An infinite two-leg ladder of Hg, with a cell of 5.9 bohr and model ions

The chain runs along x with period a = 5.9 bohr, and each cell holds Hg at ±(0, 2.95, 0), given as (x/a, y, z) with y and z in bohr. The atoms are clamped model ions, with Z = 2, r_c = 1 for Hg. They repel as point charges, and attract an electron by −Z[erf(2r/r_c + 2) + erf(2r/r_c − 2)]/2r. Electrons, N = 4 per cell, move in all of three-dimensional space with kinetic energy p²/2 and repulsion 1/r (atomic units). Bound the ground-state energy per cell, e, in the limit of long periodic supercells. Then do the same for a second geometry (linear chain), with N = 2. That chain runs along x with period a = 5.6 bohr, and each cell holds Hg at (0, 0, 0), given as (x/a, y, z) with y and z in bohr.

Bounds are rounded outwards (lower ones down, upper ones up). Gaps, percentages and bounds on energy differences come from the printed numbers.

From below. Replace the repulsion by erf(r/s)/r with s = 2.9, which is smaller and has a positive Fourier transform. Its energy then lies above its tangent at any reference charge (Onsager). Neutralize each ion by Gaussian clouds ∝ exp(−r²/w²), with the charges 2 (w = 2.1). The electrons become independent, and a cloud of charge q adds q erf(r/√(w² + s²))/r to its ion's potential, which makes it short-ranged:

r | 0.9 | 2 | 3 | 6 | 8
Hg | −0.25 | −0.43 | −0.16 | −0.0059 | −0.00039

The constants per cell are −N/(s√π) = −0.7782 for the electrons' self-energy, −1.0874 for the clouds', and 0.0946 from the leftover repulsions Σqq′ erfc(d/√(w² + w′² + s²))/d between sites at distance d. They come from these pairs, at unrounded d:

pair | d | number per cell | energy
Hg–Hg | 5.900 | 3 | 0.0903
Hg–Hg | 8.344 | 2 | 0.0043
others | – | – | 4×10⁻⁵

Neumann walls can only lower the levels, so cut space at a centred tube of cross-section 18 × 12. Outside it the potential exceeds −0.014, so nothing there lies below the Fermi level, −0.0917. Each screened ion's potential is negative from the walls on, so adding its mirror images lowers the potential inside and makes it periodic. Those bands are certified with 2562 cosine and plane waves, where a Schur complement for the others costs 0.00020 (partly a fixed safety margin on the levels), and on 26 k-points, where concavity in k costs 0.00084. With both allowances they sum to at least −0.7286, and the occupied ones, with all but the farthest waves' part of that complement, are:

band | parity | near k = 0 | sampled range | electrons | energy
1 | even in y, even in z | −0.251 | −0.251 to −0.149 | 2 | −0.4197
2 | odd in y, even in z | −0.196 | −0.196 to −0.092 | 2 | −0.3079
The energies total −0.7276. Concavity, the farthest waves and rounding take off another 0.0010.

From above. Take Bloch orbitals that vanish on the walls (2236 waves, periodic parts frozen around each of 9 k-points). Confining the electric field to the tube can only raise its energy (Thomson), which bounds the electrostatics by an Ewald sum over mirror images, whose cores only repel. The freezing damps exchange at separation r by no more than a factor 1 − (r/29)², and what lies beyond is negative and dropped.

trial state | kinetic | ions and Hartree ≤ | exchange ≤ | e ≤ | time
unpolarized | 0.6855 | −1.9021 | −0.7210 | −1.937 | 4 s

The lower bound depends on the clouds as follows, each with its own s. The sums list the three constants in the order above, and gaps are relative to the trial state's exchange energy.

clouds | s | constants + bands | e ≥ | gap to −1.937, over 0.7210 | time
points (w = 0) | 3.4 | −0.6638 − 1.3275 + 0.0292 − 0.6115 | −2.574 | 88% | 2 s
2 (w = 2.1) | 2.9 | −0.7782 − 1.0874 + 0.0946 − 0.7286 | −2.500 | 78% | 3 s

At fixed clouds, s trades two losses, measured here in the best trial state: the dropped repulsion erfc(r/s)/r, mirror images included, and the energy of the density's fluctuations about its mean.

s | dropped repulsion | fluctuations | constants + bands | e ≥
1.3 | 0.0650 | 1.08 | −1.7360 − 1.3922 + 0.0207 − 0.1032 | −3.211
2 | 0.145 | 0.530 | −1.1284 − 1.2606 + 0.0412 − 0.2983 | −2.647
2.9 | 0.281 | 0.262 | −0.7782 − 1.0874 + 0.0946 − 0.7286 | −2.500
3.6 | 0.407 | 0.167 | −0.6269 − 0.9671 + 0.1614 − 1.1105 | −2.544
4.3 | 0.547 | 0.114 | −0.5248 − 0.8637 + 0.2486 − 1.5106 | −2.651

The walls can also be moved in. The spreads are the electrons' uncertified rms y and z.

tube | potential outside ≥ | e ≥ (Neumann) | spread | e ≤ (Dirichlet) | spread
13 × 7 | −0.22 | −2.737 | some at the floor | −1.766 | 3.13, 1.20
16 × 10 | −0.044 | −2.514 | 3.30, 1.56 | −1.920 | 3.30, 1.45
18 × 12 | −0.014 | −2.500 | 3.25, 1.51 | −1.937 | 3.34, 1.52

So −2.500 ≤ e ≤ −1.937, a gap of 0.141 per electron. Per cell it is 78% of the trial exchange energy and 29% of the upper bound's size. Narrowing the tube to 13 × 7 costs 0.237 below and 0.171 above, and there the proved floor outside, which is not sharp, limits the Fermi level. At s = 2.9 the two losses make up 49.9% and 46.5% of the gap, and the band sum's allowances 0.2%, which leaves 3.4% for the rest.

The second chain. With s = 3 and the clouds 2 (w = 2.1), the pair terms include 0.0433 from 1 Hg–Hg at 5.600. In a tube of 12 × 12, the floor outside is −0.0082 and the bands fill to −0.110:

band | parity | near k = 0 | sampled range | electrons | energy
1 | even in y, even in z | −0.236 | −0.236 to −0.110 | 2 | −0.3743
Concavity, the farthest waves and rounding take off another 0.0005.

trial state | kinetic | ions and Hartree ≤ | exchange ≤ | e ≤ | time
unpolarized | 0.3463 | −0.9523 | −0.3627 | −0.968 | 2 s

clouds | s | constants + bands | e ≥ | gap to −0.968, over 0.3627 | time
points (w = 0) | 3.5 | −0.3224 − 0.6448 + 0.0169 − 0.3265 | −1.277 | 85% | 1 s
2 (w = 2.1) | 3 | −0.3761 − 0.5346 + 0.0434 − 0.3748 | −1.243 | 76% | 1 s
1.1 (w = 2) + 0.9 (w = 2.2) | 3 | −0.3761 − 0.5358 + 0.0431 − 0.3733 | −1.243 | 76% | 1 s

s | dropped repulsion | fluctuations | constants + bands | e ≥
1.4 | 0.0374 | 0.478 | −0.8060 − 0.6873 + 0.0113 − 0.0641 | −1.547
2.1 | 0.0779 | 0.241 | −0.5373 − 0.6204 + 0.0210 − 0.1663 | −1.303
3 | 0.141 | 0.121 | −0.3761 − 0.5346 + 0.0434 − 0.3748 | −1.243
3.8 | 0.204 | 0.0734 | −0.2969 − 0.4679 + 0.0722 − 0.5693 | −1.262
4.5 | 0.260 | 0.0505 | −0.2508 − 0.4186 + 0.1025 − 0.7352 | −1.303

tube | potential outside ≥ | e ≥ (Neumann) | spread | e ≤ (Dirichlet) | spread
7 × 7 | −0.13 | −1.376 | 1.60, 1.60 | −0.853 | 1.21, 1.21
10 × 10 | −0.026 | −1.253 | 1.56, 1.56 | −0.957 | 1.45, 1.45
12 × 12 | −0.0082 | −1.243 | 1.51, 1.51 | −0.968 | 1.53, 1.53

So −1.243 ≤ e ≤ −0.968, a gap of 0.138 per electron. Per atom (2 in the first cell and 1 in the second), the second energy minus the first lies between −0.275 and 0.282, though the upper bounds alone differ by 0.0005.